Glauber dynamics of the Ising ferromagnet in a field on the cubic lattice

Every site of the cubic lattice (each site has 6 neighbours) has a spin + or −. A configuration's weight has a factor 3/2 per bond with equal spins and 3 per +. At rate 1 each site is redrawn given the rest. Bound the generator's least nonzero decay rate Δ, for all large periodic systems whose sides are multiples of 6 cells.

All bounds and ranges are rounded outwards (lower limits down, upper ones up). The percentage width comes from the printed bounds.

Dobrushin's bound. A one-site difference between two coupled copies heals at rate 1. It spreads to a neighbour no faster than its influence, the total variation by which it changes that neighbour's law. So Δ ≥ 1 − Σ influence. Throughout, outside neighbours are treated as independent, even if shared or adjacent, which only adds cases. A site's law, as one neighbour (the partner) changes, with one row for each value of its odds:
other neighbours | odds +:− without the partner | P(+) if the partner is +, − | influence (decimals rounded up)
+++++ | 729:32 | 2187/2251, 243/259 | 0.0334
++++− | 81:8 | 243/259, 27/31 | 540/8029
+++−− | 9:2 | 27/31, 3/4 | 15/124
++−−− | 2:1 | 3/4, 4/7 | 5/28
+−−−− | 8:9 | 4/7, 16/43 | 60/301
−−−−− | 32:81 | 16/43, 64/307 | 0.1637
Here 1 − (6·60/301) is about −0.20, so it fails.

Pairs. Minus the generator is a sum H of projectors hₓ = 1 − (conditional average over site x), which commute unless adjacent, so H² ≥ H + Σ{h,h′} over bonds. Also {h,h′} ≥ −c(h + h′), with c the two sites' maximal correlation given the rest. The largest distinct values:
their odds without each other | joint weights | c²
8:9, 8:9 | [[64,48], [48,81]] | 2880²/(112·129·112·129) = 3600/90601
So the largest c equals the largest influence, and this gains nothing on Dobrushin.

The coefficient of h may depend on the other sites, which h leaves alone. An exact check shows {h,h′} + ah + a′h′ ≥ 0 with these a, listed by the site's odds without its partner, for partner +, −:
729:32 → 0.148, −0.02; 81:8 → 0.182, −0.01; 9:2 → 0.228, 0.009; 32:81 → 0.422, 0.148; 2:1 → 0.288, 0.05; 8:9 → 0.345, 0.094
Over its bonds, a site's a add up to 6·0.148 = 0.888 amid ++++++; −0.02 + 5·0.182 = 0.89 amid +++++−; −2·0.01 + 4·0.228 = 0.892 amid ++++−−; 3·0.009 + 3·0.288 = 0.891 amid +++−−−; 4·0.05 + 2·0.345 = 0.89 amid ++−−−−; 0.422 + 5·0.094 = 0.892 amid +−−−−−; 6·0.148 = 0.888 amid −−−−−−. The largest possible sum is 0.892, so Δ ≥ 0.108.

Clusters. A semidefinite program shares the products in H² among the bonds and the connected sets of k sites, so that each set's Σb{h,h′} + Σah is ≥ 0 for every boundary. Then Δ ≥ 1 − Σa, summed over the sets that contain a site.
k | shapes | boundary cases | Δ ≥ (each a constant) | Δ ≥ (each a depends on the neighbours) | unknowns in the latter | seconds
2 | 1 | 21 | fails (≈ −0.20) | 0.112 | 12 | 0.04
3 | 1 | 126 | fails (≈ −0.17) | 0.184 | 41 | 0.3
4 | 3 | 830 | fails (≈ −0.12) | 0.262 | 95 | 8
Without the positive products of non-neighbours, k = 4 gives 0.153.

Upper bound. Δ ≤ ⟨H²⟩/⟨H⟩ for any test function. Take Σεₓuₓ, with u = 1, −1 on +, − and ε of one sign. With dₓ = hₓuₓ, the ratio is 1 + 2Σ_bonds Re(ε*ε′)⟨dd′⟩/Σ_sites |ε|²⟨d²⟩. Each average lies between its extremes over all boundary conditions of a surrounding patch:
patch | ⟨d²⟩ | ⟨dd′⟩ | Δ ≤
12 sites (0.02 s) | 0.134 to 0.742 | −0.125 to −0.005 | 0.960
14 sites (0.04 s) | 0.135 to 0.682 | −0.113 to −0.005 | 0.957
20 sites (2 s) | 0.137 to 0.481 | −0.0721 to −0.0053 | 0.934
Per cell, the last is 1 + (−6·0.0053)/(0.481). So 0.262 ≤ Δ ≤ 0.934, a width of 72% of the upper bound.